H⁻ in a trap, lowest ³S state: a moment bootstrap for the energy, and which identities to add

Electrons 1 and 2 move around a fixed nucleus of charge 1. Their distances from it are a and b, and from each other u, and ∇ acts on the coordinates of both. A harmonic trap of frequency 0.15 pulls both towards the nucleus. E is the lowest level with orbital angular momentum 0 whose spatial wave function is antisymmetric in 1 and 2. In atomic units
  H = −∇²/2 + V, with V = −1/a − 1/b + 1/u + 9a²/800 + 9b²/800.
A large variational calculation gives E ≈ −0.093922 (computed). The task is to prove a lower bound without a basis set.

Use Hylleraas's coordinates s = a + b, t = a − b and u. Let p = ab, and let c = (a² + b² − u²)/(2ab) be the cosine of the angle at the nucleus. So V = 1/u − s/p + 9s²/1600 + 9t²/1600, and the configurations are |t| ≤ u ≤ s. The lowest state is unique and has no nodes beyond those that its symmetry forces, so it is χ times a function of s, t and u that is even in t, where χ = st. As ∇²χ = 0, ∇²(χf) = χΔf, where Δf = ∇²f + 2∇χ·∇f/χ. Then
  |∇s|² = 2, |∇t|² = 2, |∇u|² = 2, ∇s·∇t = 0, ∇s·∇u = s(1 − c)/u, ∇t·∇u = t(1 + c)/u, Δs = 4/s + 2s/p, Δt = 4/t − 2t/p, Δu = 8/u.

Let ψ be the lowest state, ⟨X⟩ the mean of X with weight |ψ|², and g = ∇ ln(ψ/χ). For any function f, ⟨f(H − E)⟩ = 0, which after integrating by parts reads
  ⟨f|g|²/2 + f(V − E) − Δf/4⟩ = 0.
For any vector field Y, integrating by parts gives
  ⟨Y·g + div Y/2⟩ = 0,
where div includes the weight |χ|², so that div(h∇v) = ∇h·∇v + hΔv. Here Y and ∇f must stay bounded near the charges, have no jumps, and grow at most like a power, so that no boundary term is left. The bootstrap keeps a few of these identities, forgets that they come from a wave function, and allows any probability distribution of the configuration and of g that satisfies them. The bound is the lowest energy of any allowed distribution. An identity that this distribution already satisfies can't improve it alone. One that it violates may not either, if other distributions tie with it. To prove a bound, add the identities with multipliers, so that f and Y become sums, and κ multiplies the virial theorem, ⟨|g|²/2 − V′/2⟩ = 0, where V′ is the derivative of V with respect to a dilation, which multiplies each term by its degree in length. Completing the square in g gives
  ⟨f(V − E) − κV′/2 − Δf/4 + div Y/2 − |Y|²/(2(f + κ))⟩ ≤ 0, provided that f ≥ 0 and f + κ ≥ 0.
So if the function in these brackets is nowhere negative with E₀ in place of E, then (E − E₀)⟨f⟩ ≥ 0, and E ≥ E₀. “Proved” means that this was verified rigorously for all configurations by Bernstein subdivision. Proved bounds are rounded down, and the gaps and their percentages come from the bounds and E as printed. Limits are for ε → 0⁺, and a vanishing probability can still add to a mean that is large there. The distributions are rounded, so they meet even the kept identities only to within about 3% of their terms.

Each round scans a list of 25 simple identities for single additions, taking each f with its matching Y. It also looks for groups, by adding all the identities up to some degree and, if they gain, dropping the least useful in turn. It sets aside additions that gain too little, are numerically doubtful, or would bring more than 8 new identities or 20 in all. Of the rest it keeps the one with the largest estimate of ln(old gap/new gap)/(n + 1), even if another has a better bound. Here n is the number of identities added, and the gap is to the computed E. Any other additions shown are picked afterwards, and only if their bounds are worse and don't nearly tie. The tests on the distributions also come afterwards, and play no part in the choice.

Start with (1) and (2):
  (1) f = 1: ⟨|g|²⟩/2 + ⟨1/u⟩ − ⟨s/p⟩ + 9⟨s²⟩/1600 + 9⟨t²⟩/1600 − E = 0.
  (2) Y = ∇s: ⟨∇s·g⟩ + 2⟨1/s⟩ + ⟨s/p⟩ = 0.
With f = 1 and Y = ∇s, E ≥ −0.31 is proved, which leaves a gap of 0.22 to the computed E.
The allowed distribution with the lowest energy is about this one (computed), which no wave function has:
  probability 1 at s = 6.4, t = 0, u = 6.4 (in line on opposite sides of the nucleus), with g = −∇s
  probability 0.53ε at s = 5 + ε, t = 5, u = 5 (electron 2 at the nucleus, in line on the same side of the nucleus), with g = −∇s

Round 1. Some of the candidate identities, tested on this distribution with E = −0.31:
  (3) The virial theorem, from ⟨[H, G]⟩ = 0 for the generator G of dilations: ⟨|g|²⟩/2 + ⟨1/u⟩/2 − ⟨s/p⟩/2 − 9⟨s²⟩/1600 − 9⟨t²⟩/1600 = 0.
    Here the left side is 1.00 + 0.08 − 0.84 − 0.23 + 0 ≈ 0.01.
  (4) Y = ∇u: ⟨∇u·g⟩ + 4⟨1/u⟩ = 0.
    Here the left side is −2.00 + 0.63 ≈ −1.37.
  (5) Y = u∇u: ⟨u∇u·g⟩ + 5 = 0.
    Here the left side is −12.8 + 5.0 ≈ −7.8.
Adding identities to those kept so far would give (computed):
  (3): no gain (meaning under about 1% of what is left to gain)
  (4): E ≥ −0.207
  (5): E ≥ −0.219
Keep (4). With f = 1 and Y = ∇s − 0.075∇u, E ≥ −0.208 is proved, which leaves a gap of 0.11.
The allowed distribution with the lowest energy is about this one (computed), which no wave function has:
  probability 0.59 at s = 6.2, t = 0, u = 5.3 (117° apart as seen from the nucleus), with g = −∇s + 0.075∇u
  probability 0.41 at s = 5.62, t = 3.96, u = 3.96 (in line on the same side of the nucleus), with g = −∇s + 0.075∇u
  probability 0.32ε at s = 5 + ε, t = 5, u = 5 (electron 2 at the nucleus, in line on the same side of the nucleus), with g = −∇s + 0.075∇u

Round 2. Some of the candidate identities, tested on this distribution with E = −0.208:
  (6) Y = t∇t: ⟨t∇t·g⟩ + 3 − ⟨t²/p⟩ = 0.
    Here the left side is 0.24 + 3.00 − 4.82 ≈ −1.58.
  (7) f = s: ⟨s|g|²⟩/2 − ⟨1/s⟩ + ⟨s/u⟩ − ⟨s/p⟩/2 − ⟨s²/p⟩ + 9⟨s³⟩/1600 + 9⟨st²⟩/1600 − E⟨s⟩ = 0.
    Here the left side is 5.53 − 0.17 + 1.27 − 0.80 − 8.82 + 1.20 + 0.20 + 1.24 ≈ −0.35.
  (8) Y = s∇s: ⟨s∇s·g⟩ + 3 + ⟨s²/p⟩ = 0.
    Here the left side is −11.5 + 3.0 + 8.8 ≈ 0.3.
  (9) Y = tu∇t: ⟨tu∇t·g⟩ + ⟨t²(1 + c)/u⟩/2 + 3⟨u⟩ − ⟨t²u/p⟩ = 0.
    Here the left side is 1.0 + 1.6 + 14.3 − 22.4 ≈ −5.5.
  (10) Y = t²∇s: ⟨t²∇s·g⟩ + 2⟨t²/s⟩ + ⟨st²/p⟩ = 0.
    Here the left side is −12.9 + 2.3 + 25.1 ≈ 14.5.
  (3) as above.
    Here the left side is 0.930 + 0.107 − 0.800 − 0.200 − 0.036 ≈ 0.001.
  (11) Y = u∇s: ⟨u∇s·g⟩ + ⟨s(1 − c)/u⟩/2 + 2⟨u/s⟩ + ⟨su/p⟩ = 0.
    Here the left side is −9.10 + 0.50 + 1.59 + 7.51 ≈ 0.50.
  (12) f = u: ⟨u|g|²⟩/2 − 2⟨1/u⟩ + 1 − ⟨su/p⟩ + 9⟨s²u⟩/1600 + 9⟨t²u⟩/1600 − E⟨u⟩ = 0.
    Here the left side is 4.38 − 0.43 + 1.00 − 7.51 + 0.96 + 0.14 + 0.99 ≈ −0.47.
  (13) Y = s²∇s: ⟨s²∇s·g⟩ + 4⟨s⟩ + ⟨s³/p⟩ = 0.
    Here the left side is −68.4 + 23.8 + 48.9 ≈ 4.3.
Adding identities to those kept so far would give (computed):
  (11): no gain
  (11) and (12): no gain
  (3): no gain
  (3), (6), (7), (8), (9), (10) and (13): E ≥ −0.113
Keep (3), (6), (7), (8), (9), (10) and (13). Leaving one of them out would give, for example (computed):
  (3), (6), (7), (8), (9) and (10) alone: E ≥ −0.158
  (6), (7), (8), (9), (10) and (13) alone: E ≥ −0.119
With f = 1 + s, Y = (2.04 + 0.53s + 0.05s² + 0.033t²)∇s + (0.066tu − 0.373t)∇t − 0.35∇u and κ = 0.8, E ≥ −0.1135 is proved, which leaves a gap of 0.020.

Round 3. Some of the candidate identities:
  (14) f = u²: ⟨u²|g|²⟩/2 − 5 + ⟨u⟩ − ⟨su²/p⟩ + 9⟨s²u²⟩/1600 + 9⟨t²u²⟩/1600 − E⟨u²⟩ = 0.
  (15) Y = u²∇s: ⟨u²∇s·g⟩ + ⟨s(1 − c)⟩ + 2⟨u²/s⟩ + ⟨su²/p⟩ = 0.
  (16) Y = t²∇u: ⟨t²∇u·g⟩ + ⟨t²(5 + c)/u⟩ = 0.
Adding identities to those kept so far would give (computed):
  (11) and (12): E ≥ −0.1106
  (14) and (15): E ≥ −0.1083
  (11): no gain
  (5): E ≥ −0.1124
  (16): E ≥ −0.1098
Keep (14) and (15). Leaving one of them out would give, for example (computed):
  (15) alone: E ≥ −0.1131
  (14) alone: E ≥ −0.1112
With f = 1 + 0.714s + 0.053u², Y = (1.87 + 0.24s + 0.05s² + 0.03t² + 0.06u²)∇s + (0.077tu − 0.41t)∇t − 0.11∇u and κ = 0.8, E ≥ −0.1089 is proved, which leaves a gap of 0.015.
The allowed distribution with the lowest energy is about this one (computed), which no wave function has:
  probability 0.53 at s = 4.18, t = 2.85, u = 3.34 (69° apart as seen from the nucleus), with g = −0.867∇s + 0.081∇t + 0.02∇u
  probability 0.22 at s = 6.7, t = 3.1, u = 5 (83° apart as seen from the nucleus), with g = −0.95∇s + 0.0098∇t + 0.014∇u
  probability 0.15 at s = 6.9, t = 5.5, u = 6.9 (in line on opposite sides of the nucleus), with g = −1.05∇s − 0.072∇t + 0.012∇u
  probability 0.1 at s = 7.7, t = 0.3, u = 5.2 (85° apart as seen from the nucleus), with g = −0.952∇s + 0.00033∇t + 0.013∇u
  probability 0.019ε at s = 2.6 + ε, t = 2.6, u = 2.6 (electron 2 at the nucleus, in line on the same side of the nucleus), with g = −0.857∇s + 0.14∇t + 0.027∇u

Round 4. Some of the candidate identities, tested on this distribution with E = −0.1089:
  (12) as above.
    Here the left side is 3.88 − 0.49 + 1.00 − 6.02 + 0.90 + 0.32 + 0.48 ≈ 0.07.
  (5) as above.
    Here the left side is −5.00 + 5.00 ≈ 0.00.
  (17) Y = s∇u: ⟨s∇u·g⟩ + ⟨s(9 − c)/u⟩/2 = 0.
    Here the left side is −5.97 + 5.59 ≈ −0.38.
  (18) Y = u²∇u: ⟨u²∇u·g⟩ + 6⟨u⟩ = 0.
    Here the left side is −27.5 + 26.6 ≈ −0.9.
  (19) Y = s²∇u: ⟨s²∇u·g⟩ + ⟨s²(5 − c)/u⟩ = 0.
    Here the left side is −38.2 + 34.3 ≈ −3.9.
  (11) as above.
    Here the left side is −8.24 + 0.56 + 1.61 + 6.02 ≈ −0.05.
  (20) Y = st∇t: ⟨st∇t·g⟩ + 3⟨s⟩ − ⟨st²/p⟩ = 0.
    Here the left side is 0.5 + 16.5 − 16.8 ≈ 0.2.
Adding identities to those kept so far would give (computed):
  (19): no gain
  (11): E ≥ −0.1071
  (5), (12), (17), (18) and (20): E ≥ −0.0998
  (11) and (12): E ≥ −0.1067
Keep (5), (12), (17), (18) and (20). Leaving one of them out would give, for example (computed):
  (5), (12), (17) and (18) alone: E ≥ −0.1021
  (5), (12), (17) and (20) alone: E ≥ −0.1015
With f = 1 + 0.4896s + 0.18u + 0.023u², Y = (1.549 + 0.272s + 0.033s² + 0.021t² + 0.04u²)∇s + (−0.402t + 0.027st + 0.044tu)∇t + (−0.235 − 0.025s + 0.087u − 0.006u²)∇u and κ = 0.6, E ≥ −0.1001 is proved, which leaves a gap of 0.0062.
One more round was tried, but did not end in a better proved bound.

With 17 identities, the gap is 2.9% of the first one.